Bounds on the charge dispersion of a superconducting island with Josephson energy cos φ + 4 cos 2φ + 6 cos 6φ

A superconducting island has H = 4(n − g)² + V in units of its charging energy e²/2C, with V = cos φ + 4 cos 2φ + 6 cos 6φ. The phase φ has period 2π, and n = −i d/dφ counts Cooper pairs, with no cut-off. The offset charge is g. Bound the charge dispersion, Δ, which is the ground energy at g = ½ minus that at g = 0.

Bounds, including derived ones, are rounded outwards (lower ones down, upper ones up). The relative width of Δ's interval comes from the printed numbers.

Gauging g away makes ψ periodic at g = 0 and antiperiodic at g = ½. Let E₀ be the lowest periodic level, and E₊ and E₋ the lowest even and odd antiperiodic ones, so that Δ = min(E₊, E₋) − E₀. In z = cos φ, V = 192z⁶ − 288z⁴ + 116z² + z − 10. Each of these states has the sign of a known function G, so μₜ = ∫zᵗ Gψ dφ are moments of a positive measure (Handy and Bessis). Write (H − E)Gh = GR, with primes for d/dz. Then ∫GRψ = 0 for h = zᵗ is their recursion, and their Hankel minors are nonnegative.
For E₀, with G = 1 and μ₀ = 1:
  R = (4z² − 4)h″ + 4zh′ + (192z⁶ − 288z⁴ + 116z² + z − 10 − E)h
  192μₜ₊₆ − 288μₜ₊₄ + 116μₜ₊₂ + μₜ₊₁ + [2(2t² − 5) − E]μₜ − 4t(t − 1)μₜ₋₂ = 0
  μ₆ = (10 + E − μ₁ − 116μ₂ + 288μ₄)/192
  μ₇ = (6μ₁ + Eμ₁ − μ₂ − 116μ₃ + 288μ₅)/192
  μ₈ = (46 + 3E − 3μ₁ − 360μ₂ + 2Eμ₂ − 2μ₃ + 632μ₄)/384
  μ₄μ₆ − μ₅² = (10μ₄ + Eμ₄ − μ₁μ₄ − 116μ₂μ₄ + 288μ₄² − 192μ₅²)/192 ≥ 0
For E₊, with G = cos(φ/2) and μ₀ = 1:
  R = (4z² − 4)h″ + (8z − 4)h′ + (192z⁶ − 288z⁴ + 116z² + z − 9 − E)h
  192μₜ₊₆ − 288μₜ₊₄ + 116μₜ₊₂ + μₜ₊₁ + [(4t² + 4t − 9) − E]μₜ − 4tμₜ₋₁ − 4t(t − 1)μₜ₋₂ = 0
  μ₆ = (9 + E − μ₁ − 116μ₂ + 288μ₄)/192
  μ₇ = (4 + μ₁ + Eμ₁ − μ₂ − 116μ₃ + 288μ₅)/192
  μ₈ = (43 + 3E + 13μ₁ − 378μ₂ + 2Eμ₂ − 2μ₃ + 632μ₄)/384
  μ₄μ₆ − μ₅² = (9μ₄ + Eμ₄ − μ₁μ₄ − 116μ₂μ₄ + 288μ₄² − 192μ₅²)/192 ≥ 0
For E₋, with G = sin(φ/2) and μ₀ = 1:
  R = (4z² − 4)h″ + (8z + 4)h′ + (192z⁶ − 288z⁴ + 116z² + z − 9 − E)h
  192μₜ₊₆ − 288μₜ₊₄ + 116μₜ₊₂ + μₜ₊₁ + [(4t² + 4t − 9) − E]μₜ + 4tμₜ₋₁ − 4t(t − 1)μₜ₋₂ = 0
  μ₆ = (9 + E − μ₁ − 116μ₂ + 288μ₄)/192
  μ₇ = (−4 + μ₁ + Eμ₁ − μ₂ − 116μ₃ + 288μ₅)/192
  μ₈ = (43 + 3E − 19μ₁ − 378μ₂ + 2Eμ₂ − 2μ₃ + 632μ₄)/384
  μ₄μ₆ − μ₅² = (9μ₄ + Eμ₄ − μ₁μ₄ − 116μ₂μ₄ + 288μ₄² − 192μ₅²)/192 ≥ 0

An h with R > 0 contradicts this, and so excludes E. For G = 1 and E = −0.5,
  h = −z⁸ − 0.3z⁷ + 5z⁶ + 0.39z⁵ − 6.13z⁴ − 0.19z³ + 3.4z² + 0.38z − 2.917
  h′ = −8z⁷ − 2.1z⁶ + 30z⁵ + 1.95z⁴ − 24.52z³ − 0.57z² + 6.8z + 0.38
  h″ = −56z⁶ − 12.6z⁵ + 150z⁴ + 7.8z³ − 73.56z² − 1.14z + 6.8
  R = −192z¹⁴ − 57.6z¹³ + 1248z¹² + 161.28z¹¹ − 2732.96z¹⁰ − 184.6z⁹ + 2751.44z⁸ + 121.97z⁷ − 1353.454z⁶ − 51.915z⁵ + 300.221z⁴ + 11.245z³ − 21.652z² − 0.447z + 0.5115
R is positive for −1 < z < 1, with minimum 0.018 at z ≈ −0.242. Here h < 0, so the local energy E + R/h is below E, and E₀ < −0.5.
For G = sin(φ/2) and E = −0.3,
  h = z⁸ − 2z⁷ − 10z⁶ + 4.4z⁵ + 14.7z⁴ − 2.65z³ − 7.97z² + 1.8z + 8.12
  h′ = 8z⁷ − 14z⁶ − 60z⁵ + 22z⁴ + 58.8z³ − 7.95z² − 15.94z + 1.8
  h″ = 56z⁶ − 84z⁵ − 300z⁴ + 88z³ + 176.4z² − 15.9z − 15.94
  R = 192z¹⁴ − 384z¹³ − 2208z¹² + 1420.8z¹¹ + 5818.4z¹⁰ − 2007z⁹ − 6646.54z⁸ + 1210.6z⁷ + 3691z⁶ − 225.38z⁵ − 929.62z⁴ − 20.115z³ + 84.379z² + 6.7z + 0.316
R is positive for −1 < z < 1, with minimum 0.099 at z ≈ −0.874. As h > 0 too, the local energy E + R/h exceeds E, and E₋ > −0.3 (Barta).
The table has the best bounds found as more moments are used, each with an exactly checked h. Diagonalization guides the search for E.

moments up to | E₀ | E₊ | E₋ | Δ | seconds
z⁶ | [−10.1, 11.1] | [−9.1, 12.1] | [−9.1, 12.1] | ≤ 22.2 | 0.2
z⁸ | [−6.7, 5.9] | [−5.6, 7.2] | [−6.1, 6.3] | ≤ 13 | 0.1
z¹⁰ | [−6.6, 5.5] | [−5.3, 6.6] | [−5.9, 6.1] | ≤ 12.7 | 0.1
z¹² | [−1.5, 0.4] | [−0.7, 1.9] | [−0.9, 0.9] | ≤ 2.4 | 0.2
z¹⁶ | [−0.81, −0.55] | [0.34, 0.59] | [−0.20, 0.07] | [0.35, 0.88] | 0.3
z²⁰ | [−0.6800, −0.6782] | [0.4633, 0.4655] | [−0.0660, −0.0641] | [0.6122, 0.6159] | 0.4
z²⁴ | [−0.679155, −0.679073] | [0.46432, 0.46447] | [−0.065115, −0.065023] | [0.613958, 0.614132] | 0.7

The last interval for Δ has a width of 2.8×10⁻⁴ times its midpoint. At g = ½ the ground state is odd about φ = 0 in this gauge, and the first excitation energy lies in [0.529343, 0.529585].

The same method gives Δ as the capacitance is scaled, with V and the unit of energy kept.

factor | Δ
0.5 | [1.56829, 1.56903]
1 | [0.613958, 0.614132]
2 | [0.178396, 0.178443]
3 | [0.0638370, 0.0638391]